Euler–Rayleigh sums for a finite-range well in five dimensions

(a) A particle in five dimensions has H = p² − λv, with ħ = 1, v = 4 − r² for r < 1 and v = 0 beyond. Enclose the coupling λ₁ above which it has a negative level with angular momentum ℓ = 2. Also bound the next such coupling λ₂ with the same symmetry.
(b) As in (a), with v = 4 − r³ in place of 4 − r².

Bounds are rounded outwards (lower ones down, upper ones up). Gaps and percentages come from the rounded numbers as printed.

(a) Writing ψ = r²Yf(r), with Y a spherical harmonic, makes f a radial function in 9 dimensions, with ∇²f = f″ + 8f′/r and weight r⁸. At zero energy f ∝ 1/r⁷ outside, so f′(1) = −7f(1). The regular solution of −∇²f = λvf is Σ(−λ)ᵏfₖ, with f₀ = 1, and each rⁿ in vfₖ puts rⁿ⁺²/((n + 2)(n + 9)) into fₖ₊₁. With cₖ = fₖ(1) + fₖ′(1)/7, Σ(−λ)ᵏcₖ is entire of order ½ and equals Π(1 − λ/λⱼ). Newton's identities give sₖ = Σλⱼ⁻ᵏ, and sₖ^(−1/k) < λ₁ < sₖ₋₁/sₖ.

Order 1:
  f₁ = 2r²/9 − r⁴/44
  c₁ = 2/7 − 1/28 = 1/4
  s₁ = c₁ = 1/4
so λ₁ ≥ 4.

Order 2:
  f₂ = 2r⁴/99 − 31r⁶/7722 + r⁸/5280
  c₂ = 2/63 − 31/4158 + 1/2464 = 1643/66528
  s₂ = c₁s₁ − 2c₂ = 1/16 − 1643/33264 = 109/8316
so λ₁ ≥ 8.7 and λ₁ ≤ 19.1.

Order 3:
  f₃ = 4r⁶/3861 − 7r⁸/23166 + 67r¹⁰/2386800 − r¹²/1203840
  c₃ = 4/2079 − 5/7722 + 67/982800 − 1/443520 = 116101/86486400
  s₃ = c₁s₂ − c₂s₁ + 3c₃ = 109/33264 − 1643/266112 + 116101/28828800 = 509/450450
so λ₁ ≥ 9.6 and λ₁ ≤ 11.6.

So 9.60 ≤ λ₁ ≤ 11.60, a gap of 20% of λ₁ itself. Numerically (uncertified) λ₁ ≈ 9.891. On the same scale the lower bounds 4.00, 8.70 and 9.60 miss it by 60%, 12% and 2.9%, and the upper bounds 19.10 and 11.60 by 93% and 17%.

Removing the first term from s₂, which works best, gives λ₂ ≥ (109/8316 − 1/11.6²)^(−1/2) ≥ 13.2, against about 23.4 (uncertified).

(b) Order 1:
  f₁ = 2r²/9 − r⁵/60
  c₁ = 2/7 − 1/35 = 9/35
  s₁ = c₁ = 9/35
so λ₁ ≥ 3.88.

Order 2:
  f₂ = 2r⁴/99 − 13r⁷/4410 + r¹⁰/10200
  c₂ = 2/63 − 13/2205 + 1/4200 = 767/29400
  s₂ = c₁s₁ − 2c₂ = 81/1225 − 767/14700 = 41/2940
so λ₁ ≥ 8.4 and λ₁ ≤ 18.5.

Order 3:
  f₃ = 4r⁶/3861 − 97r⁹/436590 + 313r¹²/21366450 − r¹⁵/3366000
  c₃ = 4/2079 − 776/1528065 + 313/7871850 − 1/1071000 = 7559329/5195421000
  s₃ = c₁s₂ − c₂s₁ + 3c₃ = 123/34300 − 2301/343000 + 7559329/1731807000 = 43037/34636140
so λ₁ ≥ 9.3 and λ₁ ≤ 11.23.

So 9.30 ≤ λ₁ ≤ 11.23, a gap of 20% of λ₁ itself. Numerically (uncertified) λ₁ ≈ 9.580. On the same scale the lower bounds 3.88, 8.40 and 9.30 miss it by 59%, 12% and 2.9%, and the upper bounds 18.50 and 11.23 by 93% and 17%.

Removing the first term from s₂, which works best, gives λ₂ ≥ (41/2940 − 1/11.23²)^(−1/2) ≥ 12.8, against about 22.7 (uncertified).